CN¹²⁺ at a bond length of 2, lowest δ state: a moment bootstrap for the energy, and which identities to add

An electron moves around two fixed nuclei on the z axis: A, of charge 7, at z = −1, and B, of charge 6, at z = 1. Its distances are a from A and b from B. E is the lowest level with angular momentum 2 about the z axis. In atomic units, without the constant Coulomb energy between A and B,
  H = −∇²/2 + V, with V = −7/a − 6/b.
A large variational calculation gives E ≈ −5.60407 (computed), and the continuum for this symmetry starts at 0. The task is to prove a lower bound without a basis set.

Use the prolate spheroidal coordinates λ = (a + b)/2 and μ = (a − b)/2, and let p = λ² − μ², so that λ ≥ 1, −1 ≤ μ ≤ 1 and V = μ/p − 13λ/p. The lowest state is unique and has no nodes beyond those that its symmetry forces, so it is χ times a function of λ and μ, where χ = (x + iy)². As ∇²χ = 0, ∇²(χf) = χΔf, where Δf = ∇²f + 2∇χ·∇f/χ. Then
  |∇λ|² = (λ² − 1)/p, |∇μ|² = (1 − μ²)/p, ∇λ·∇μ = 0, Δλ = 6λ/p, Δμ = −6μ/p.

Let ψ be the lowest state, ⟨X⟩ the mean of X with weight |ψ|², and g = ∇ ln(ψ/χ). For any function f, ⟨f(H − E)⟩ = 0, which after integrating by parts reads
  ⟨f|g|²/2 + f(V − E) − Δf/4⟩ = 0.
For any vector field Y, integrating by parts gives
  ⟨Y·g + div Y/2⟩ = 0,
where div includes the weight |χ|², so that div(h∇v) = ∇h·∇v + hΔv. Here Y and ∇f must stay bounded near the charges, have no jumps, and grow at most like a power, so that no boundary term is left. The bootstrap keeps a few of these identities, forgets that they come from a wave function, and allows any probability distribution of the configuration and of g that satisfies them. The bound is the lowest energy of any allowed distribution. An identity that this distribution already satisfies can't improve it alone. One that it violates may not either, if other distributions tie with it. To prove a bound, add the identities with multipliers, so that f and Y become sums. Completing the square in g gives
  ⟨f(V − E) − Δf/4 + div Y/2 − |Y|²/(2f)⟩ ≤ 0, provided that f ≥ 0.
So if the function in these brackets is nowhere negative with E₀ in place of E, then (E − E₀)⟨f⟩ ≥ 0, and E ≥ E₀. “Proved” means that this was verified rigorously for all configurations by Bernstein subdivision. Proved bounds are rounded down, and the gaps and their percentages come from the bounds and E as printed. Limits are for ε → 0⁺, and a vanishing probability can still add to a mean that is large there. The distributions are rounded, so they meet even the kept identities only to within about 3% of their terms.

Each round scans a list of 28 simple identities for single additions, taking each f with its matching Y. It also looks for groups, by adding all the identities up to some degree and, if they gain, dropping the least useful in turn. It sets aside additions that gain too little, are numerically doubtful, or would bring more than 6 new identities or 17 in all. Of the rest it keeps the one with the largest estimate of ln(old gap/new gap)/(n + 1), even if another has a better bound. Here n is the number of identities added, and the gap is to the computed E. Any other additions shown are picked afterwards, and only if their bounds are worse and don't nearly tie. The tests on the distributions also come afterwards, and play no part in the choice.

Start with (1) and (2):
  (1) f = 1: ⟨|g|²⟩/2 + ⟨μ/p⟩ − 13⟨λ/p⟩ − E = 0.
  (2) Y = ∇λ: ⟨∇λ·g⟩ + 3⟨λ/p⟩ = 0.
With f = 1 and Y = 4.67∇λ, E ≥ −11 is proved, which leaves a gap of 5.4 to the computed E.
The allowed distribution with the lowest energy is about this one (computed), which no wave function has:
  probability 1 at λ = 1/ε + 1, μ = 0 (far away, in the midplane), with g = −4.67∇λ
  probability 3.1ε at λ = 1, μ = ε − 1 (at A), with g = −4.67∇λ

Round 1. Some of the candidate identities, tested on this distribution with E = −11:
  (3) f = λ: ⟨λ|g|²⟩/2 − 3⟨λ/p⟩/2 − 13⟨λ²/p⟩ + ⟨λμ/p⟩ − E⟨λ⟩ = 0.
    Here the left side tends to +∞.
  (4) Y = λ∇λ: ⟨λ∇λ·g⟩ + 7⟨λ²/p⟩/2 − ⟨1/p⟩/2 = 0.
    Here the left side tends to −∞.
  (5) Y = μ∇μ: ⟨μ∇μ·g⟩ + ⟨1/p⟩/2 − 7⟨μ²/p⟩/2 = 0.
    Here the left side is 0 + 0.78 − 5.43 ≈ −4.65.
  (6) Y = ∇μ: ⟨∇μ·g⟩ − 3⟨μ/p⟩ = 0.
    Here the left side is 0 + 4.65 ≈ 4.65.
Adding identities to those kept so far would give (computed):
  (3) and (4): E ≥ −10.5
  (5): E ≥ −5.9
  (6): E ≥ −9.4
Keep (5). With f = 1 and Y = 3.06∇λ − 2.3μ∇μ, E ≥ −5.87 is proved, which leaves a gap of 0.27.
The allowed distribution with the lowest energy is about this one (computed), which no wave function has:
  probability 1 at λ = 1.61, μ = −0.52 (1.1 from A), with g = −3.06∇λ − 1.2∇μ

Round 2. Some of the candidate identities, tested on this distribution with E = −5.87:
  (6) as above.
    Here the left side is −0.377 + 0.672 ≈ 0.295.
  (3) as above.
    Here the left side is 5.5 − 1.0 − 14.5 − 0.4 + 9.5 ≈ −0.9.
  (4) as above.
    Here the left side is −3.38 + 3.91 − 0.22 ≈ 0.31.
  (7) Y = λμ∇μ: ⟨λμ∇μ·g⟩ + ⟨λ/p⟩/2 − 7⟨λμ²/p⟩/2 = 0.
    Here the left side is 0.316 + 0.347 − 0.656 ≈ 0.007.
  (8) f = μ: ⟨μ|g|²⟩/2 + 3⟨μ/p⟩/2 − 13⟨λμ/p⟩ + ⟨μ²/p⟩ − E⟨μ⟩ = 0.
    Here the left side is −1.79 − 0.34 + 4.69 + 0.12 − 3.05 ≈ −0.37.
  (9) Y = μ∇λ: ⟨μ∇λ·g⟩ + 3⟨λμ/p⟩ = 0.
    Here the left side is 1.09 − 1.08 ≈ 0.01.
Adding identities to those kept so far would give (computed):
  (6): E ≥ −5.720
  (3) and (4): E ≥ −5.836
  (7): no gain (meaning under about 1% of what is left to gain)
  (8) and (9): E ≥ −5.753
Keep (6). With f = 1 and Y = 3∇λ + (0.53 − 1.75μ)∇μ, E ≥ −5.722 is proved, which leaves a gap of 0.12.
The allowed distribution with the lowest energy is about this one (computed), which no wave function has:
  probability 0.87 at λ = 1.62, μ = −0.47 (1.2 from A), with g = −3∇λ − 1.35∇μ
  probability 0.13 at λ = 1.62, μ = 0.77 (0.85 from B), with g = −3∇λ + 0.82∇μ

Round 3. Some of the candidate identities, tested on this distribution with E = −5.722:
  (10) Y = λ∇μ: ⟨λ∇μ·g⟩ − 3⟨λμ/p⟩ = 0.
    Here the left side is −0.582 + 0.587 ≈ 0.005.
  (3) as above.
    Here the left side is 5.5 − 1.0 − 14.5 − 0.2 + 9.3 ≈ −0.9.
  (4) as above.
    Here the left side is −3.36 + 3.91 − 0.21 ≈ 0.34.
  (11) Y = λμ²∇μ: ⟨λμ²∇μ·g⟩ + ⟨λμ/p⟩ − 4⟨λμ³/p⟩ = 0.
    Here the left side is −0.116 − 0.196 + 0.054 ≈ −0.258.
Adding identities to those kept so far would give (computed):
  (10): no gain
  (3) and (4): E ≥ −5.698
  (11): E ≥ −5.680
Keep (11). With f = 1 and Y = 2.98∇λ + (0.5 − 1.9μ − 0.3λμ²)∇μ, E ≥ −5.682 is proved, which leaves a gap of 0.078.
The allowed distribution with the lowest energy is about this one (computed), which no wave function has:
  probability 0.527 at λ = 1.6, μ = −0.56 (1.0 from A), with g = −2.98∇λ − 1.41∇μ
  probability 0.47 at λ = 1.65, μ = 0.39 (1.3 from B), with g = −2.98∇λ + 0.32∇μ
  probability 0.003 at λ = 2, μ = −1 (on the axis, 1.0 from A), with g = −2.98∇λ − 1.8∇μ

Round 4. Some of the candidate identities, tested on this distribution with E = −5.682:
  (8) as above.
    Here the left side is −0.46 − 0.09 + 1.23 + 0.10 − 0.65 ≈ 0.13.
  (9) as above.
    Here the left side is 0.254 − 0.284 ≈ −0.030.
  (3) as above.
    Here the left side is 5.2 − 1.0 − 14.3 − 0.09 + 9.2 ≈ −1.0.
  (4) as above.
    Here the left side is −3.31 + 3.86 − 0.21 ≈ 0.34.
  (10) as above.
    Here the left side is −0.281 + 0.284 ≈ 0.003.
Adding identities to those kept so far would give (computed):
  (8) and (9): E ≥ −5.680
  (3) and (4): E ≥ −5.668
  (3), (4), (8), (9) and (10): E ≥ −5.654
Keep (3), (4), (8), (9) and (10). Leaving one of them out would give, for example (computed):
  (3), (4), (8) and (9) alone: E ≥ −5.660
  (3), (8), (9) and (10) alone: E ≥ −5.679
With f = 1 + 0.655λ − 0.32μ and Y = (2.857 + 2.2λ − 1.2μ)∇λ + (−1.48 + 1.5λ − 3.9μ − 0.2λμ²)∇μ, E ≥ −5.656 is proved, which leaves a gap of 0.052.
The allowed distribution with the lowest energy is about this one (computed), which no wave function has:
  probability 0.522 at λ = 1.52, μ = −0.51 (1.0 from A), with g = −3.16∇λ − 1.26∇μ
  probability 0.36 at λ = 1.57, μ = 0.41 (1.2 from B), with g = −3.07∇λ + 0.41∇μ
  probability 0.078 at λ = 2, μ = 0.57 (1.4 from B), with g = −3.09∇λ + 0.39∇μ
  probability 0.04 at λ = 3, μ = −1 (on the axis, 2.0 from A), with g = −3.24∇λ − 1.92∇μ
  probability 0.052ε at λ = 1/ε + 1, μ = 0 (far away, in the midplane), with g = −3.36∇λ − 2.29∇μ

Round 5. Some of the candidate identities, tested on this distribution with E = −5.656:
  (12) f = λ²: ⟨λ²|g|²⟩/2 + ⟨1/p⟩/2 − 7⟨λ²/p⟩/2 − 13⟨λ³/p⟩ + ⟨λ²μ/p⟩ − E⟨λ²⟩ = 0.
    Here the left side tends to +∞.
  (13) Y = λ²∇λ: ⟨λ²∇λ·g⟩ + 4⟨λ³/p⟩ − ⟨λ/p⟩ = 0.
    Here the left side tends to −∞.
  (14) Y = μ²∇λ: ⟨μ²∇λ·g⟩ + 3⟨λμ²/p⟩ = 0.
    Here the left side is −0.586 + 0.512 ≈ −0.074.
  (15) Y = λ²∇μ: ⟨λ²∇μ·g⟩ − 3⟨λ²μ/p⟩ = 0.
    Here the left side is −0.394 + 0.415 ≈ 0.021.
  (16) f = λμ: ⟨λμ|g|²⟩/2 + ⟨λμ²/p⟩ − 13⟨λ²μ/p⟩ − E⟨λμ⟩ = 0.
    Here the left side is −0.99 + 0.17 + 1.80 − 1.15 ≈ −0.17.
  (17) Y = λμ∇λ: ⟨λμ∇λ·g⟩ + 7⟨λ²μ/p⟩/2 − ⟨μ/p⟩/2 = 0.
    Here the left side is 0.528 − 0.484 + 0.029 ≈ 0.073.
Adding identities to those kept so far would give (computed):
  (12) and (13): E ≥ −5.629
  (14): E ≥ −5.644
  (15): E ≥ −5.653
  (16) and (17): E ≥ −5.646
Keep (12) and (13). With f = 1 − 0.083λ − 0.056μ + 0.01λ² and Y = (2.5364 + 0.1λ − 0.2μ − 0.03λ²)∇λ + (0.32 + 0.07λ − 1.67μ − 0.18λμ²)∇μ, E ≥ −5.631 is proved, which leaves a gap of 0.027.
The allowed distribution with the lowest energy is about this one (computed), which no wave function has:
  probability 0.335 at λ = 1.39, μ = −0.52 (0.87 from A), with g = −2.92∇λ − 1.31∇μ
  probability 0.24 at λ = 1.46, μ = 0.44 (1.0 from B), with g = −2.89∇λ + 0.42∇μ
  probability 0.2 at λ = 2.17, μ = −0.55 (1.6 from A), with g = −3.03∇λ − 1.42∇μ
  probability 0.2 at λ = 2.09, μ = 0.36 (1.7 from B), with g = −2.99∇λ + 0.22∇μ
  probability 0.025 at λ = 2.6, μ = −1 (on the axis, 1.6 from A), with g = −3.08∇λ − 1.88∇μ

Round 6. Some of the candidate identities, tested on this distribution with E = −5.631:
  (15) as above.
    Here the left side is −0.455 + 0.477 ≈ 0.022.
  (18) Y = μ³∇μ: ⟨μ³∇μ·g⟩ + 3⟨μ²/p⟩/2 − 9⟨μ⁴/p⟩/2 = 0.
    Here the left side is 0.039 + 0.154 − 0.129 ≈ 0.064.
  (16) as above.
    Here the left side is −1.02 + 0.16 + 2.07 − 1.36 ≈ −0.15.
  (17) as above.
    Here the left side is 0.588 − 0.557 + 0.031 ≈ 0.062.
Adding identities to those kept so far would give (computed):
  (15): E ≥ −5.6280
  (18): E ≥ −5.6164
  (16) and (17): E ≥ −5.6248
Keep (18). With f = 1 − 0.023λ − 0.123μ + 0.01λ² and Y = (2.524 + 0.3λ − 0.4μ − 0.03λ²)∇λ + (0.2506 + 0.14λ − 1.85μ − 0.05λμ² + 0.25μ³)∇μ, E ≥ −5.6168 is proved, which leaves a gap of 0.013.
The allowed distribution with the lowest energy is about this one (computed), which no wave function has:
  probability 0.436 at λ = 1.45, μ = −0.41 (1.0 from A), with g = −2.95∇λ − 1.14∇μ
  probability 0.24 at λ = 2.15, μ = −0.35 (1.8 from A), with g = −3.05∇λ − 1.13∇μ
  probability 0.15 at λ = 1.36, μ = 0.49 (0.87 from B), with g = −2.89∇λ + 0.49∇μ
  probability 0.13 at λ = 2.26, μ = 0.51 (1.8 from B), with g = −3.04∇λ + 0.4∇μ
  probability 0.031 at λ = 2.22, μ = −1 (on the axis, 1.2 from A), with g = −3.07∇λ − 1.83∇μ
  probability 0.013 at λ = 1.36, μ = −1 (on the axis, 0.36 from A), with g = −2.95∇λ − 1.78∇μ

Round 7. Some of the candidate identities, tested on this distribution with E = −5.6168:
  (19) Y = μ²∇μ: ⟨μ²∇μ·g⟩ + ⟨μ/p⟩ − 4⟨μ³/p⟩ = 0.
    Here the left side is −0.032 − 0.075 + 0.106 ≈ −0.001.
  (20) Y = μ³∇λ: ⟨μ³∇λ·g⟩ + 3⟨λμ³/p⟩ = 0.
    Here the left side is 0.138 − 0.128 ≈ 0.010.
  (21) f = μ³: ⟨μ³|g|²⟩/2 − 3⟨μ/p⟩/2 + 6⟨μ³/p⟩ − 13⟨λμ³/p⟩ + ⟨μ⁴/p⟩ − E⟨μ³⟩ = 0.
    Here the left side is −0.218 + 0.112 − 0.159 + 0.557 + 0.038 − 0.278 ≈ 0.052.
  (14) as above.
    Here the left side is −0.471 + 0.461 ≈ −0.010.
Adding identities to those kept so far would give (computed):
  (19): E ≥ −5.6162
  (14): no gain
  (20) and (21): E ≥ −5.6107
Keep (20) and (21). Leaving one of them out would give, for example (computed):
  (20) alone: E ≥ −5.6163
  (21) alone: E ≥ −5.6161
With f = 1 − 0.038λ − 0.0555μ + 0.01λ² + 0.094μ³ and Y = (2.52946 + 0.25λ − 0.18μ − 0.03λ² + 0.32μ³)∇λ + (0.482 + 0.008λ − 1.784μ − 0.076λμ² + 0.33μ³)∇μ, E ≥ −5.611 is proved, which leaves a gap of 0.0069.

Round 8. Some of the candidate identities:
  (22) f = μ²: ⟨μ²|g|²⟩/2 − ⟨1/p⟩/2 + 7⟨μ²/p⟩/2 − 13⟨λμ²/p⟩ + ⟨μ³/p⟩ − E⟨μ²⟩ = 0.
  (23) Y = λ³∇μ: ⟨λ³∇μ·g⟩ − 3⟨λ³μ/p⟩ = 0.
Adding identities to those kept so far would give (computed):
  (7): E ≥ −5.6104
  (14) and (22): E ≥ −5.6092
  (23): no gain
Keep (14) and (22). Leaving one of them out would give, for example (computed):
  (22) alone: E ≥ −5.6106
  (14) alone: no gain
With f = 1 − 0.096λ − 0.027μ + 0.022λ² + 0.196μ² + 0.058μ³ and Y = (2.4912 + 0.1λ − 0.09μ + 0.001λ² + 0.6μ² + 0.2μ³)∇λ + (0.479 − 1.4652μ − 0.0537λμ²)∇μ, E ≥ −5.6095 is proved, which leaves a gap of 0.0054.

With 17 identities, the gap is 0.10% of the first one, and 0.097% of the binding energy.